Relaxation rate of a kinetically constrained spin chain

In equilibrium the sites of an infinite chain independently hold 0 or 1, with probabilities 1/4 and 3/4. Site i is redrawn at rate 1 in the surroundings 0·00, 0·11, 1·00, 1·10, 1·11 (the dot is site i), and is frozen otherwise. Bound the generator's gap Δ.

All bounds are rounded outwards (lower ones down, upper ones up). The percentage width comes from the printed bounds, as does the percentage after “at least”, which is rounded down.

Minus the generator is H = Σhᵢ, where hᵢ = g(1 − average over site i), and the rate g depends on the context, which is written with a dot for that site. A site with 11 on its right is always mobile, so that string can spread to free any site, and only constants are invariant.

On 2 free sites (in parentheses) between fixed ones, the nonzero blocks of H are
0(00,01,10,11)00: [[6,−3,−3,0], [−1,1,0,0], [−1,0,4,−3], [0,0,−1,1]]/4, characteristic polynomial x(x − 1)(4x² − 8x + 1), eigenvalues 0, (2 − √3)/2, 1, (2 + √3)/2
0(00,10)01 (and 2 more with this spectrum): [[3,−3], [−1,1]]/4, eigenvalues 0, 1
0(00,01,10,11)11 (and 1 more with this spectrum): [[3,−3,0,0], [−1,4,0,−3], [0,0,3,−3], [0,−1,−1,2]]/4, eigenvalues 0, 1/2, 1, 3/2
0(01,10,11)10 (and 1 more with this spectrum): [[3,0,−3], [0,3,−3], [−1,−1,2]]/4, eigenvalues 0, 3/4, 5/4
1(00,01,10,11)00: [[6,−3,−3,0], [−1,4,0,−3], [−1,0,4,−3], [0,−1,−1,2]]/4, eigenvalues 0, 1 (×2), 2

On 3 free sites, the slowest blocks of H are
0(000,001,010,011,100,101,110,111)00: [[9,−3,−3,0,−3,0,0,0], [−1,1,0,0,0,0,0,0], [−1,0,4,−3,0,0,0,0], [0,0,−1,4,0,0,0,−3], [−1,0,0,0,7,−3,−3,0], [0,0,0,0,−1,4,0,−3], [0,0,0,0,−1,0,4,−3], [0,0,0,−1,0,−1,−1,3]]/4, characteristic polynomial x(x − 1)²(128x⁵ − 896x⁴ + 2232x³ − 2348x² + 935x − 96), eigenvalues 0, 0.154, 0.573, 1 (×2), 1.58, …
0(000,010,100,110)01: [[6,−3,−3,0], [−1,1,0,0], [−1,0,4,−3], [0,0,−1,1]]/4, characteristic polynomial x(x − 1)(4x² − 8x + 1), eigenvalues 0, (2 − √3)/2, 1, (2 + √3)/2
1(000,001,010,011,100,101,110,111)00: [[9,−3,−3,0,−3,0,0,0], [−1,1,0,0,0,0,0,0], [−1,0,7,−3,0,0,−3,0], [0,0,−1,4,0,0,0,−3], [−1,0,0,0,7,−3,−3,0], [0,0,0,0,−1,4,0,−3], [0,0,−1,0,−1,0,5,−3], [0,0,0,−1,0,−1,−1,3]]/4, characteristic polynomial x(x − 1)(x − 2)(16x² − 44x + 25)(16x³ − 68x² + 67x − 9), eigenvalues 0, 0.159, (11 − √21)/8, 1, 1.24, …

Upper bounds. A test function Σₓe^(ikx)uₓ gives Δ ≤ f/S, its Dirichlet form over its variance, per site. Below, [w] is 1 where the string w occurs and 0 elsewhere. For u = [00] at k = 0, f sums probability × rate × |change|² over one direction of each move that contributes: 0(1→0)00 3/256 × 1/4 × 4; 0(1→0)11 27/256 × 1/4 × 1; 1(1→0)00 9/256 × 1/4 × 1. S is the Fourier sum of the covariances at all distances, and both come from unrounded values. The best few distinct bounds from each length of string, with k the best multiple of π/2 or π/3 for each u:
u | mean | covariance at distance 0, 1, … | k | S | f | Δ ≤
[0] | 1/4 | 3/16 | 0 | 3/16 | 147/1024 | 49/64
[00] | 1/16 | 15/256, 3/256 | 0 | 21/256 | 3/64 | 4/7
[10] | 3/16 | 39/256, −9/256 | π | 57/256 | 147/1024 | 49/76
[001] | 3/64 | 183/4096, −9/4096, −9/4096 | 0 | 147/4096 | 21/1024 | 4/7
[101] | 9/64 | 495/4096, −81/4096, 27/4096 | π | 711/4096 | 261/2048 | 58/79
[0010] | 3/256 | 759/65536, −9/65536, −9/65536, 27/65536 | 2π/3 | 831/65536 | 129/16384 | 172/277
[00100] | 3/1024 | 0.00292, −9/1048576, −9/1048576, 0.000129, … | 0 | 0.003196 | 87/32768 | 0.831
[001001] | 9/4096 | 0.00219, −4.83×10⁻⁶, −4.83×10⁻⁶, 0.0000982, … | 2π/3 | 0.002408 | 0.002180 | 0.906
Optimizing u on 2, 3, 7, 9 sites (2, 4, 64, 256 parameters, 0.5 s) gives Δ ≤ 0.543, 0.468, 0.3431, 0.3423 at k = 0.

Lower bounds. Let εₘ be the least nonzero level of m consecutive terms with the worst fixed boundary. Terms more than 2 apart commute, so their products are ≥ 0, and ‖h‖ ≤ 1. Squaring the block and adding its translates, as Knabe did, then gives Δ ≥ (mεₘ − 2²)/(m − 2), which no length below makes positive. More flexibly, a semidefinite program makes Σᵢⱼhᵢhⱼ/(m − |i − j|) − γΣhᵢ/m + Y⊗1 − 1⊗Y ≥ 0 on the block, where Y acts on the excited states of m − 1 terms, within each class of strings that they connect. Over all translates Y cancels and only distant products are missing, so H² ≥ γH and Δ ≥ γ.
m | largest matrix | εₘ ≥ | that boundary | unknowns in Y | γ | seconds
3 | 8 | 0.1339 | 0…01 | 33 | fails (≈ −0.10) | 0.04
4 | 16 | 0.1339 | 0…10 | 162 | 0.157 | 0.1
5 | 32 | 0.1339 | 0…01 | 712 | 0.318 | 0.2
6 | 64 | 0.1541 | 0…01 | 2976 | 0.3380 | 5
7 | 128 | 0.1578 | 0…01 | – | not run | 0.08
8 | 256 | 0.1578 | 0…01 | – | not run | 0.3

What mattered at m = 5. Each version of that inequality is limited by a worst block state (uncertified), whose products at distance 0, 1, … add up to about the best γ, in units of its energy. With Y = 0 it has 27, 13, 60, ≈0, ≈0% of its energy on successive terms, whereas Y forces equal shares.
version | % of its energy in the leading contexts | products by distance | γ
Y = 0 | 0·00: 88, 1·00: 9, 0·11: 3, the rest: <1 | 1.000, −0.276, −1.033, ≈0, ≈0 | none
no products beyond distance 2 | 0·00: 65, 1·00: 19, 0·11: 9, 1·11: 4, the rest: 3 | 1.000, −0.277, −0.557 | 0.166
full | 0·00: 32, 0·11: 31, 1·11: 16, 1·00: 15, the rest: 6 | 1.000, −0.229, −0.517, 0.048, 0.018 | 0.318

So 0.3380 ≤ Δ ≤ 0.3423, a width of 1.3% of the upper bound. The level ε₈ ≤ 0.1579, with ≈0, ≈0, 20, 18, 62, ≈0, ≈0, ≈0% of its energy on successive terms, lies at least 53% below Δ: the ends put it inside the bulk gap.